The saturation field of the ionic Hubbard model on the tetragonal lattice

Spin-½ electrons move on an infinite three-dimensional lattice with sites A and B in each cell. Each cell's bonds, with the far end's cell offset in brackets, are of two types:
  α (in the layers): A–B, B–A(1,0,0), B–A(0,1,1), A–B(1,−1,−1), with t = 1
  β (between layers): B–A(0,1,0), B–A(0,0,1), with t = 0.3
Each site has six bonds.

  H = −Σ_bonds t T_ij + Σ_sites [U d_i + ε n_i],

with T_ij = Σ_σ (c†_iσ c_jσ + h.c.), n_i = n_i↑ + n_i↓ and d_i = n_i↑ n_i↓. Here U = 2; ε = 3 on A; ε = −3 on B. There is n = 1 electron per site. A field adds −ω times the total Sᶻ. What is the least ω = ω_c at which the state with all spins up is a ground state?

Bounds are rounded outwards (lower ones down, upper ones up), and Lanczos's values of Δ up. Percentages come from the printed bounds.

A lower bound on ω_c. The polarized state cannot hop, and is an eigenstate of H with energy 0 per site. If one flipped spin changes H by Δ, a dilute gas of them wins for ω < −Δ. Apply S⁻_A − S⁻_B, summed over the cells R with phase exp(ik·R) at k = (0, 0, 0). Lanczos's recursion from this state has the diagonal elements 0, 2, 2, 2, 2 and squared couplings 16.72, 302581/5225, ≈7.2885, ≈70.252. Numbers marked ≈ are rounded from exact fractions, which the later steps use. Two vectors give Δ = 1 − √(1 + 16.72) ≤ −3.2095, and further ones −6.9143, −7.2044 and −7.9371.
A larger basis has every configuration, up to translation, that H reaches in a few steps from a flip within one site. With 126 of them, the lowest Δ is about −7.617 at k = (0, 0, 0), −6.212 at (0, 0, π), −7.468 at (0, π/2, −π/2), −6.332 at (0, π/2, π/2), −7.282 at (0, π, π), −5.982 at (π, 0, 0) and −5.907 at (π, π/2, −π/2). At k = (0, 0, 0) the proved bounds are:
steps | configurations | ω_c is at least
1 | 14 | 5.6570
2 | 50 | 6.9237
3 | 126 | 7.6171
4 | 258 | 8.0325
6 | 754 | 8.4596
The flip can also fall apart. A hole at k = (0, 0, 0) changes H by at most −5.4918, and a distant down electron at k = (0, 0, 0) by at most −3.4918, so ω_c ≥ 8.9836, which is better.

An upper bound. Spread the terms of one cell of H − ωSᶻ − μ Σ n_i over equivalent places in a cluster operator h, or in several (I, II, …). The whole is then a positive sum of symmetric copies of these, so if all spins up is lowest in each, it is an exact ground state. The table has the least ω for which this was proved, with each type of term's total shared equally and with the shares optimized. In equal sharing, each of several clusters counts once for every symmetric copy that it has per cell. Sites are named by position, so B100 is site B of cell (1,0,0).
row | sites | bonds | equal weights | optimized | excess over 8.9836 | seconds
(a) | A000 B000; B000 A001 | 1α; 1β | 12.265 | 9.748 | 8.5% | 0.1
(b) | A000 B000 A001 | 1α 1β | 11.637 | 9.476 | 5.5% | <0.1
(c) | B000 A001 B001 A011 | 2α 2β | 9.430 | 9.430 | 5.0% | <0.1
(d) | A000 B000 A001 A100 | 2α 1β | 10.076 | 9.316 | 3.7% | 0.1
(e) | A011 B011 A012 B100 A111 | 4α 1β | 10.050 | 9.283 | 3.3% | 0.3
(f) | A000 B000 A001 A011 A100 | 3α 1β | 9.553 | 9.237 | 2.8% | 0.2
(g) | A011 B011 A012 B100 B101 A111 | 5α 2β | 9.977 | 9.262 | 3.1% | 1
(h) | A011 A100 B100 A101 A111 A200 | 4α 1β | 9.315 | 9.189 | 2.3% | 0.5
(i) | A011 B011 A012 A022 B100 A111 B111 | 7α 1β | 9.990 | 9.206 | 2.5% | 2
(j) | A011 A100 B100 A101 A110 A111 A200 | 4α 2β | 9.892 | 9.162 | 2.0% | 2

Row (a), with sites numbered from 1 as listed, has bonds α 12 in I and β 12 in II. At ω = 9.75 and μ = 0.657, take
  h on I = −4 T_12 + 1.991 d_1 + 1.487 d_2 + 1.993 n_1 − 2.972 n_2 − 8.478 Sᶻ_1 − 8.478 Sᶻ_2.
  h on II = −0.6 T_12 + 0.009 d_2 + 0.513 d_1 + 0.35 n_2 − 0.685 n_1 − 1.272 Sᶻ_2 − 1.272 Sᶻ_1.
All spins up has −9.457 and −1.607. With Sᶻ lower by ½, 1, 3/2, … the lowest levels exceed that by about 0.02, 0.002, 8.50, 16.96 on I; 0.01, 0.0005, 1.28, 2.54 on II. So ω_c ≤ 9.75. The table's 9.748 has a separate certificate, not shown, with less rounded coefficients.

Row (b) has bonds α 12, β 23. At ω = 9.48 and μ = 0.796, take
  h = −4 T_12 − 0.6 T_23 + 1.429 d_1 + 0.571 d_3 + 2 d_2 + 1.942 n_1 + 0.262 n_3 − 3.796 n_2 − 8.505 Sᶻ_1 − 0.975 Sᶻ_3 − 9.48 Sᶻ_2.
All spins up has −11.072. The levels exceed that by about 0.001, 0.003, 0.31, 1.31, 10.32, 18.96. So ω_c ≤ 9.48. The table's 9.476 has a separate certificate.

Row (f) has bonds α 12 24 25, β 23. At ω = 9.24 and μ = 0.875, take
  h = −4(T_12 + T_24 + T_25)/3 − 0.6 T_23 + 1.638(d_1 + d_4 + d_5)/3 + 0.362 d_3 + 2 d_2 + 1.874(n_1 + n_4 + n_5)/3 + 0.251 n_3 − 3.875 n_2 − 8.13(Sᶻ_1 + Sᶻ_4 + Sᶻ_5)/3 − 1.11 Sᶻ_3 − 9.24 Sᶻ_2.
All spins up has −10.99. The levels exceed that by about 0.0006, 0.002, 0.30, 0.95, 1.61, 2.53, 4.52, 6.52, 11.19, 18.48. So ω_c ≤ 9.24. The table's 9.237 has a separate certificate.

Row (h) has bonds α 13 23 35 36, β 34. At ω = 9.19 and μ = 0.898, take
  h = −4(T_13 + T_23 + T_35 + T_36)/4 − 0.6 T_34 + 1.683(d_1 + d_2 + d_5 + d_6)/4 + 0.317 d_4 + 2 d_3 + 1.844(n_1 + n_2 + n_5 + n_6)/4 + 0.258 n_4 − 3.898 n_3 − 8.046(Sᶻ_1 + Sᶻ_2 + Sᶻ_5 + Sᶻ_6)/4 − 1.144 Sᶻ_4 − 9.19 Sᶻ_3.
All spins up has −10.986. The levels exceed that by about 0.0002, 0.0005, 0.30, 0.79, 1.29, 1.79, 2.69, 4.16, 5.63, 7.10, 11.26, 18.38. So ω_c ≤ 9.19. The table's 9.189 has a separate certificate.

Row (j) is best, and equal weights reach only 9.315. Result: 8.9836 ≤ ω_c ≤ 9.162. So no larger complex can lie more than 0.1784 per flip below the best of the trial states. The upper bound comes from row (j), by a separate certificate that is not shown.